Slowest relaxation of a stirred mixture of 2 species

N particles react by
2A ⇌ A + B, k = 3 forward, 9 back
2A ⇌ 2B, k = 2 forward, 18 back
A + B ⇌ 2B, k = 2 forward, 6 back
at rates k·nn′/N, or k·n(n − 1)/N for like reactants. Bound the master equation's least nonzero decay rate Δ, over all compositions, as N → ∞.

All bounds are rounded outwards (lower ones down, upper ones up). The percentage width comes from the printed bounds.

Write dp/dt = −Hp/N. Detailed balance holds at A:B = 3:1, so H is similar to a sum of positive terms hᵢⱼ, one for each pair of particles. Two particles: H = [[10,−9,−36], [−6,11,−12], [−4,−2,48]] on AA,AB,BB. So a pair term has norm at most 51.654.

Upper bounds. The fractions obey a′ = −7a² + 7ab + 42b², b′ = 7a² − 7ab − 42b². Near an equilibrium, linear observables are eigenfunctions up to an error of order 1/√N, so each nonzero eigenvalue x of the linearized dynamics is at least Δ. Its matrix is minus the Jacobian. For example, by composition A:B,
3:1 has [[35,−105], [−35,105]]/4, x(x − 35) = 0, so Δ ≤ 35.

Lower bounds. H² sums products of pair terms that coincide (≥ 0), share one particle (T) or are disjoint (R ≥ 0). If T + tR ≥ κH for n particles and some fixed t, averaging over the n-subsets of N particles gives T + tR(n − 3)/(N − 3) ≥ κH(N − 2)/(n − 2). For large N the left side is at most H², so Δ ≥ κ/(n − 2). For n = 3, κ is the least generalized eigenvalue away from the zero mode. On the class of connected states on which H acts:
AAA,AAB,ABB,BBB: H = [[30,−18,−36,0], [−18,32,−30,−108], [−12,−10,70,−36], [0,−4,−4,144]], T = [[762,−522,−1080,3240], [−522,1384,−1254,−11988], [−360,−418,2906,−5148], [120,−444,−572,13896]], 13κ³ − 2130κ² + 97125κ − 1285760 = 0, κ = 24.11
So Δ ≥ 24.1.
For n = 4, t = 1, κ is the least generalized eigenvalue away from the zero mode. On the class of connected states on which H acts:
AAAA,AAAB,AABB,ABBB,BBBB: H = [[60,−27,−36,0,0], [−36,63,−48,−108,0], [−24,−24,102,−63,−216], [0,−12,−14,177,−72], [0,0,−4,−6,288]], T + R = [[3648,−2106,−2556,5184,7776], [−2808,5898,−4152,−16956,18144], [−1704,−2076,10600,−11862,−67824], [768,−1884,−2636,25926,−27504], [96,168,−1256,−2292,69408]], κ = 54.98
So Δ ≥ 27.4.

Lower bounds on Δ as n grows. Knabe's version uses only the n-particle gap ε and the pair term's norm, and the other columns are κ/(n − 2):
n | largest matrix | gap ε of H ≥ | Knabe (ε − 51.654)/(n − 2) | t = 0 | t = 1 | t = 100 | seconds
3 | 4 | 46.76 | none | 24.1 | 24.1 | 24.1 | 0.01
4 | 5 | 84.84 | 16.593 | 24.4 | 27.4 | 34.80 | 0.02
5 | 6 | 124.6 | 24.3 | 24.6 | 29.5 | 34.910 | 0.02
7 | 8 | 198.3 | 29.3292 | 24.7 | 31.6 | 34.956 | 0.01
10 | 11 | 304.8 | 31.6 | 24.8 | 32.9 | 34.975 | 0.02
15 | 16 | 480.5 | 32.9 | 24.9 | 33.7 | 34.985 | 0.02
25 | 26 | 831 | 33.8 | 24.9 | 34.26 | 34.9923 | 0.02

So 34.9923 ≤ Δ ≤ 35, a width of 0.022% of the upper bound. A worst state (uncertified) at n = 25, t = 100 has mean composition 73:27%, against 75:25% for the best equilibrium above.